Casimir bounds for Mn₁₂ as a sawtooth ring of 6 triangles

Sites 1, 3, 5, 7, 9, 11 are Mn²⁺ (s = 5/2); sites 2, 4, 6, 8, 10, 12 are Mn³⁺ (s = 2). H = Σ J Sᵢ·Sⱼ over 18 bonds (model values, cm⁻¹):
J = 10 on 1–2, 1–12, 2–3, 3–4, 4–5, 5–6, 6–7, 7–8, 8–9, 9–10, 10–11, 11–12
J = 1 on 1–3, 1–11, 3–5, 5–7, 7–9, 9–11
Bound E₀, the lowest of its 7.3×10⁸ energies, by splitting H into solvable pieces.

Bounds, including those in the coupled state's steps, are rounded outwards (lower ones down, upper ones up). Gaps, the slack and its shares come from the printed numbers.

If H is a sum of pieces, E₀ is at least the sum of their lowest eigenvalues. S(A) sums the spins on the sites A, so S(A)² = Σ s(s+1) + 2Σ Sᵢ·Sⱼ. Two such spins of sizes a and b, coupled to c (written a ⊗ b → c), have S(A)·S(B) = [c(c+1) − a(a+1) − b(b+1)]/2. Images are under the 12 symmetries generated by (2 12)(3 11)(4 10)(5 9)(6 8) and (1 3)(4 12)(5 11)(6 10)(7 9).

Minimizing each bond, E₀ ≥ −12×10×2×(5/2 + 1) − 6×(5/2)×(5/2 + 1) = −892.5. That would need S₁·S(2,3,11,12) = −2×7 − 2×8.75 = −31.5, below its minimum −25.

A star is a site with some of its neighbours. A linear program shares the couplings among stars:
  0.5 S₁·S(2,3,11,12) ≥ −0.5×(5/2)×(9 + 1) = −12.5 [6 images]
  9.5 S₂·S(1,3) ≥ −9.5×2×(5 + 1) = −114; likewise S₄·S(3,5), S₆·S(5,7), S₈·S(7,9), S₁₀·S(9,11) and S₁₂·S(1,11)
Pairs in several pieces get their full J: 9.5 + 0.5 = 10 on 1–2; 2×0.5 = 1 on 1–3 (and pairs equivalent by symmetry). So E₀ ≥ −6×12.5 − 6×114 = −759. No weights do better: ⟨Sᵢ·Sⱼ⟩ = −6 on 1–2, 1–12, 2–3, 3–4, 4–5, 5–6, 6–7, 7–8, 8–9, 9–10, 10–11, 11–12; −6.5 on 1–3, 1–11, 3–5, 5–7, 7–9, 9–11 obeys all such inequalities at this energy. But it makes S(1,2,3)² = 23.5 + 2×(−2×6 − 6.5) = −13.5, below its minimum 0.

Adding triangles:
  0.5 S(1,2,3)² ≥ 0; likewise S(1,11,12)², S(3,4,5)², S(5,6,7)², S(7,8,9)² and S(9,10,11)²
  9 S₂·S(1,3) ≥ −9×2×(5 + 1) = −108; likewise S₄·S(3,5), S₆·S(5,7), S₈·S(7,9), S₁₀·S(9,11) and S₁₂·S(1,11)
Pairs in several pieces get their full J: 9 + 1 = 10 on 1–2 (and pairs equivalent by symmetry). Subtract the squares' s(s+1) terms, 6×8.75 + 3×6 = 70.5. So E₀ ≥ −6×108 − 70.5 = −718.5.

S(A)², S(B)² and S(A)·S(B) commute, so mixed pieces are solvable too, bonded or not:
  10 S₂·S(1,3) + 0.5 S(1,3)² is least at 2 ⊗ 5 → 3: 10×(−12) + 0.5×30 = −105 [6 images]
Subtract the squares' s(s+1) terms, 6×8.75 = 52.5. So E₀ ≥ −6×105 − 52.5 = −682.5.

Any state's mean energy bounds E₀ from above. A collinear state with 2, 4, 6, 8, 10, 12 down frustrates 1–3, 1–11, 3–5, 5–7, 7–9, 9–11 and gives −12×50 + 6×6.25 = −562.5. In a coupled state Sᵢ acts as gᵢS(A) (projection theorem), with g = 1 at first. Joining A to B adds the energy K times the product S(A)·S(B), where K = Σ J gᵢgⱼ over the bonds between them:
  Align S(1,3) to 5: g = 1/2, inner bonds 1×6.25 = 6.25.
  Align S(4,6) to 4: g = 1/2.
  Align S(7,9) to 5: g = 1/2, inner bonds 1×6.25 = 6.25.
  S(1,3) with S₂, 5 ⊗ 2 → 3: product (12 − 30 − 6)/2 = −12, K = 2×10×(1/2) = 10, energy −120; g scales by (30 − 12)/12 = 3/2 and −1/2.
  S(1,2,3) with S₁₁, 3 ⊗ 5/2 → 11/2: product (35.75 − 12 − 8.75)/2 = 7.5, K = 1×(3/4) = 0.75, energy 5.625; g scales by (12 + 7.5)/35.75 = 6/11 and 5/11.
  S(7,9) with S₈, 5 ⊗ 2 → 3: product (12 − 30 − 6)/2 = −12, K = 2×10×(1/2) = 10, energy −120; g scales by (30 − 12)/12 = 3/2 and −1/2.
  S(1,2,3,11) with S₁₂, 11/2 ⊗ 2 → 7/2: product (15.75 − 35.75 − 6)/2 = −13, K = 10×(9/22) + 10×(5/11) = 95/11, energy −1235/11; g scales by (35.75 − 13)/15.75 = 13/9 and −4/9.
  S(1,2,3,11,12) with S(7,8,9), 7/2 ⊗ 3 → 13/2: product (48.75 − 15.75 − 12)/2 = 10.5, K = 1×(65/99)×(3/4) = 65/132, energy 455/88; g scales by (15.75 + 10.5)/48.75 = 7/13 and 6/13.
  S(1,2,3,7,8,9,11,12) with S₁₀, 13/2 ⊗ 2 → 9/2: product (24.75 − 48.75 − 6)/2 = −15, K = 10×(9/26) + 10×(35/99) = 9005/1287, energy < −104.953; g scales by (48.75 − 15)/24.75 = 15/11 and −4/11.
  S(1,2,3,7…12) with S₅, 9/2 ⊗ 5/2 → 7: product (56 − 24.75 − 8.75)/2 = 11.25, K = 1×(105/242) + 1×(135/286) = 1425/1573, energy < 10.192; g scales by (24.75 + 11.25)/56 = 9/14 and 5/14.
  S(1,2,3,5,7…12) with S(4,6), 7 ⊗ 4 → 3: product (12 − 56 − 20)/2 = −32, K = 10×(135/484)×(1/2) + 2×10×(5/14)×(1/2) + 10×(1215/4004)×(1/2) > 6.48328, energy < −207.464.
So E₀ ≤ 2×6.25 − 2×120 + 5.625 − 1235/11 + 455/88 − 104.953 + 10.192 − 207.464 < −631.20, with S = 3.

method | certified E₀ | relative gap to −664.80
18 bonds | ≥ −892.50 | 34%
+ 72 stars | ≥ −759.00 | 14%
+ 6 triangles | ≥ −718.50 | 8.1%
6 pieces as above | ≥ −682.50 | 2.7%
SDP, ⟨O†O⟩ ≥ 0 for O linear in the spins (9 moments, <0.1 s) | ≥ −816.99 | 23%
SDP, O quadratic (223 moments, 0.3 s) | ≥ −667.41 | 0.39%
collinear | ≤ −562.50 | 15%
coupled | ≤ −631.20 | 5.1%
matrix-product state (80 multiplets kept, S = 3, 3 s) | ≤ −664.80 | 0

Uncertified ⟨Sᵢ·Sⱼ⟩, averaged over images, in the matrix-product state (coupled state in brackets): −5.82 (−5.54) on 1–2, 5.60 (5.58) on 1–3. The last split's slack, −664.8 + 682.5 = 17.7, divides among its pieces by how far their means in that state (from unrounded correlations) exceed their minima:
piece | mean | minimum | share with images
10 S₂·S(1,3) + 0.5 S(1,3)² | −102.05 | −105 | 100%